Particular solutions in a notched pentagon

The vertices are A(0, 0), B(7, 0), C(5, 2), D(1, 2) and E(2, 1), anticlockwise. Enclose the lowest eigenvalues of the continuum −∇² with hard walls.

Bounds are rounded outwards (lower ones down, upper ones up), and the relative error ε is rounded up.

In polar coordinates about a corner, with θ = 0 on the next side and continuous across the polygon, write [ν] = J_ν(1.76r) sin νθ. If ν is a multiple of 180°/angle, this vanishes on both adjacent sides. The sum u of the terms below solves −∇²u = 1.76²u exactly, and is fitted to be small on the walls. Every fit starts from an accurate finite-element estimate of the level.

corner | angle | terms | r, θ at (3.8, 1) | value there
A | 26.57° | −0.11[6.776] | 3.929, 14.7° | −0.027
B | 45° | 0.14[4] | 3.353, 27.6° | 0.048
C | 135° | 1.1[4/3] + 0.39[8/3] + 0.16[4] + 0.3[16/3] | 1.562, 39.8° | 0.568
D | 45° | −0.34[4] | 2.973, 25.3° | −0.133
E | 288.43° | 0.63[0.624] + 0.05[1.248] − 0.45[1.872] + 0.12[2.496] + 0.68[3.120] − 0.67[3.744] − 0.23[4.368] − 0.09[4.992] | 1.800, 153.4° | 0.543

side | u at its midpoint, corner by corner | proved bound on its size along the side
AB | −0.019 − 0.057 + 0.071 = −0.005 | 0.022
BC | −0.003 + 0.064 − 0.069 = −0.008 | 0.022
CD | 0.0155 − 0.0099 − 0.0023 = 0.0033 | 0.016
DE | 0.0012 − 0.0263 + 0.0252 = 0.0001 | 0.0077
EA | −0.0049 + 0.0046 = −0.0003 | 0.024

On the disc of radius 1 about (3.8, 1), the angular mean of u is 0.999 J₀(1.76r), whose square integrates to 0.999²π×1²(J₀² + J₁²), with J₀ = 0.363 and J₁ = 0.581 at the rim. So ‖u‖ ≥ 1.21. Then ε = (wall maximum)√area/‖u‖ ≤ 0.024√9.5/1.21 ≤ 0.062, and Moler–Payne puts a level between 1.76²/(1 ± ε), in [2.91, 3.31]. It is λ₁, since finite elements prove λ₂ ≥ 4.95. Longer sums, with the wavenumber refitted, give:

terms | relative error ε | lower | upper | time
16 | 0.064 | 2.92 | 3.33 | 0.3 s
24 | 0.021 | 3.05 | 3.19 | 0.4 s
32 | 0.0034 | 3.111 | 3.134 | 0.4 s
40 | 0.00082 | 3.1198 | 3.1250 | 0.6 s
48 | 0.00039 | 3.1212 | 3.1237 | 0.6 s

With one corner left out and all 32 terms placed at the others, ε is 0.60 without E (ν = 0.624), 0.034 without C (ν = 4/3), 0.0034 without A (ν = 6.776), 0.0034 without D (ν = 4) and 0.0022 without B (ν = 4).

Higher levels are enclosed in the same way, and numbered by finite-element bounds on their neighbours.

level | the one before ≤ | the next ≥ | ε, 48 terms | enclosure
2 | 3.13 | 7.75 | 0.00094 | 5.0126 to 5.0222
3 | 5.02 | 10.3 | 0.0019 | 7.868 to 7.899
4 | 7.89 | 10.9 | 0.00083 | 10.493 to 10.512